Weighted cluster bounds for the Hubbard model on the triangular tube at n = 5/6

Spin-½ electrons move on an infinite one-dimensional lattice with sites A, B and C in each cell. Each cell's bonds, with the far end's cell offset in brackets, are of two types:
  α (legs): A–A(1), B–B(1), C–C(1), with t = 1
  β (rungs): A–B, A–C, B–C, with t = 2
Each site has four bonds.

  H = −Σ_bonds t T_ij + Σ_sites U d_i,

with T_ij = Σ_σ (c†_iσ c_jσ + h.c.), n_i = n_i↑ + n_i↓ and d_i = n_i↑ n_i↓. Here U = 16. There are n = 5/6 electrons per site, or 5/2 per cell, and e is the ground-state energy per site. How well do clusters of 2 to 8 sites, and stars, bound e from below?

Bounds are rounded outwards (lower ones down, upper ones up), and levels are rounded down unless marked “about”. Unless stated otherwise, gaps and percentages come from the printed numbers.

Single bonds. Sharing each site's terms equally among its bonds writes H − μ Σ n_i, with μ = 0.6, as a sum of two-site operators h.
  α, 3 per cell: h = −T_12 + 4(d_1 + d_2) − 0.15(n_1 + n_2). Its covalent and even ionic singlets form [[−0.3, −2], [−2, 3.7]]. With N = 0 to 4 electrons the lowest levels are 0, −1.15, 1.7 − 2√2 ≥ −1.1285, 2.55 and 7.4.
  β, 3 per cell: h = −2 T_12 + 4(d_1 + d_2) − 0.15(n_1 + n_2). Its covalent and even ionic singlets form [[−0.3, −4], [−4, 3.7]]. The levels are 0, −2.15, 1.7 − 2√5 ≥ −2.7722, 1.55 and 7.4.
A cell has ⟨Σ n_i⟩ = 2.5, so e ≥ [3 × (−1.15) + 3 × (−2.7722) + 0.6 × 2.5]/3 = −3.4222.

Stars. Give each site its own terms, with μ = 3, and half of each of its bonds. Its neighbours then enter through a single orbital 2, with hopping ½√(Σt²).
  Σt² = 2 × 1² + 2 × 2², so h = −√2.5 T_12 + 16 d_1 − 3 n_1, with lowest levels 0, −1.5 − 0.5√19 ≥ −3.6795, −4.4654, 3.5 − 0.5√179 ≥ −3.1896 and 10 for N = 0 to 4.
So e ≥ [3 × (−4.4654) + 3 × 2.5]/3 = −1.9654.

Upper bounds come from trial states. Uncorrelated sites, filled at random so as to minimize just the on-site terms, have energy 0. A Hartree–Fock state (local spins up to 0.38, hardly any net spin) gives e ≤ −0.9906. Matrix-product states of bond dimension 16, 40 and 100 give e ≤ −1.3293, −1.3431 and −1.3473. A gap is the distance from a lower bound to −1.3473, relative to the energy 1.3473 gained over the uncorrelated sites.

Anderson's clusters. Averaging a ground state over the lattice's symmetries keeps its energy and gives equivalent terms equal means. All sites are equivalent. So if a cluster operator h has the same total coefficient, for each type of term, as one cell of H − μ Σ n_i, then 3e − 2.5μ = ⟨h⟩, which is at least the lowest level λ of h over all sectors of particle number and Sᶻ. Each bound has its own best μ, and a cluster's means refer to a mixture of the lowest states of h with the right density. The table gives the lower bound on e when each total is shared equally, and when the shares are optimized. Sites are named by position, so B1 is site B of cell 1.
row | sites | shape | bonds | largest sector | equal weights | optimized | gap | seconds
(a) | A0 B0 A1 | path | 1α 1β | 9 | −2.7314 | −2.5755 | 91% | <0.1
(b) | A0 B0 C0 A1 | triangle, one dangling site | 1α 3β | 36 | −2.0783 | −1.8757 | 39% | <0.1
(c) | A0 B0 C0 A1 B1 | triangle, 4-ring | 2α 4β | 100 | −1.7492 | −1.6186 | 20% | 0.1
(d) | A0 A1 B1 C1 A2 | triangle, two dangling sites | 2α 3β | 100 | −2.0993 | −1.7278 | 28% | 0.1
(e) | A0 B0 C0 A1 B1 C1 | two triangles, three 4-rings | 3α 6β | 400 | −1.4570 | −1.4570 | 8.1% | 0.1
(f) | A0 B0 A1 B1 C1 A2 | triangle, 4-ring, one dangling site | 3α 4β | 400 | −1.9753 | −1.5972 | 19% | 0.6
(g) | A0 B0 C0 A1 B1 C1 A2 | two triangles, three 4-rings, one dangling site | 4α 6β | 1225 | −1.5976 | −1.4479 | 7.5% | 1
(h) | A0 B0 A1 B1 C1 A2 B2 | triangle, two 4-rings | 4α 5β | 1225 | −1.8302 | −1.5387 | 14% | 0.9
(i) | A0 B0 C0 A1 B1 C1 A2 B2 | two triangles, four 4-rings | 5α 7β | 4900 | −1.5536 | −1.4294 | 6.1% | 10
With equal weights (d), (f), (g), (h) and (i) each lose to some smaller cluster. Optimized, (g) with 7 sites beats every equal-weight row.

Number the sites as listed, from 1. Row (a) has bonds α 13, β 12. Its optimized weights, at μ = 2.54, round to
  h = −3 T_13 − 6 T_12 + 25.33 d_1 + 16.86 d_2 + 5.81 d_3 − 3.59 n_1 − 2.06 n_2 − 1.97 n_3.
With 0, 1, 2, … electrons the lowest levels are about 0.00, −9.57, −14.075, −14.078, −9.85, 7.24, 32.76. The proved minimum gives e ≥ [−14.0781 + 2.54 × 2.5]/3 ≥ −2.5761. A separate certificate, not shown, has less rounded coefficients, and its own minimum over all particle numbers gives −2.5755.

Row (c) has bonds α 14 25, β 12 13 23 45. Its optimized weights, at μ = 4.06, round to
  h = −3(T_14 + T_25)/2 − 1.89 T_12 − 3.04(T_13 + T_23)/2 − 1.07 T_45 + 28.78(d_1 + d_2)/2 + 8.89 d_3 + 10.33(d_4 + d_5)/2 − 7.81(n_1 + n_2)/2 − 2.46 n_3 − 1.91(n_4 + n_5)/2.
The levels are about 0.00, −7.20, −12.40, −14.18, −15.006, −15.005, −11.57, −6.29, 0.62, 10.96, 23.64. The proved minimum gives e ≥ [−15.0060 + 4.06 × 2.5]/3 ≥ −1.6187. A separate certificate with less rounded coefficients gives −1.6186.

Row (f) has bonds α 13 24 36, β 12 34 35 45. Its optimized weights, at μ = 3.75, round to
  h = −1.35 T_13 − 1.18 T_24 − 0.47 T_36 − 0.81 T_12 − 2.06 T_34 − 1.85 T_35 − 1.28 T_45 + 4.13 d_1 + 3.87 d_2 + 17.51 d_3 + 13.17 d_4 + 9.33 d_5 − 0.01 d_6 − 0.54 n_1 − 0.61 n_2 − 4.34 n_3 − 3.48 n_4 − 2.35 n_5 + 0.07 n_6.
The levels are about 0.00, −7.32, −12.26, −13.60, −14.163, −14.167, −14.170, −13.88, −10.82, −6.48, 0.80, 11.00, 25.50. The proved minimum gives e ≥ [−14.1705 + 3.75 × 2.5]/3 = −1.5985. A separate certificate with less rounded coefficients gives −1.5972.

Row (g) has bonds α 14 25 36 47, β 12 13 23 45 46 56. In its certificate, at μ = 3.54, h is the sum over rows of the coefficient times the average of the operators.
operators | equal share | mean at equal shares (uncertified) | optimized coefficient, rounded
T_ij on α bonds, total −3:
  T_14 | 1/4 | 0.47 | −0.97
  T_25, T_36 | 1/2 | 0.22 | −1.87
  T_47 | 1/4 | 0.66 | −0.16
T_ij on β bonds, total −6:
  T_12, T_13 | 1/3 | 0.82 | −1.9
  T_23 | 1/6 | 1.08 | −0.94
  T_45, T_46 | 1/3 | 0.67 | −2.16
  T_56 | 1/6 | 1.05 | −1
d_i, total 48:
  d_1 | 1/7 | 0.03 | 7.62
  d_2, d_3 | 2/7 | 0.03 | 14.98
  d_4 | 1/7 | 0.04 | 9.08
  d_5, d_6 | 2/7 | 0.03 | 16.33
  d_7 | 1/7 | 0.01 | −0.01
n_i, total −10.62:
  n_1 | 1/7 | 0.78 | −1.67
  n_2, n_3 | 2/7 | 0.79 | −3.32
  n_4 | 1/7 | 0.83 | −1.99
  n_5, n_6 | 2/7 | 0.84 | −3.64
  n_7 | 1/7 | 0.96 | 0
The levels are about 0.00, −4.74, −8.85, −10.94, −12.70, −13.187, −13.197, −13.203, −12.85, −8.41, −3.70, 3.07, 10.19, 18.23, 26.76. The proved minimum gives e ≥ [−13.2026 + 3.54 × 2.5]/3 ≥ −1.4509. A separate certificate with less rounded coefficients gives −1.4479. Equal weights let ⟨T_47⟩ exceed ⟨T_25⟩ by 0.44, and the optimum brings both to about 0.37.

Reweighting (g) gains 0.1497, or 60% of its gap at equal weights. By the unrounded bounds of separate runs, reweighting only n_i gives 24% of that gain, only T_ij gives 20% and only d_i gives 8%. Reweighting all but n_i gives 44%, all but T_ij gives 49% and all but d_i gives 59%.

The gap 0.1006 of (g) splits among the terms of H by the difference of their uncertified means:
term | coefficient per site | mean in the bound | in the best trial state | part of the gap
T_ij on α bonds | −1 | 0.36785 | 0.24217 | 0.126
T_ij on β bonds | −2 | 0.75822 | 0.76965 | −0.023
d_i | 16 | 0.02728 | 0.02713 | −0.002

Result: −1.4294 ≤ e ≤ −1.3473, a gap of 6.1%. The lower bound comes from row (i), by a separate certificate that is not shown. The best mean-field energy found, −0.9906, is too high by 0.3567 to 0.4388.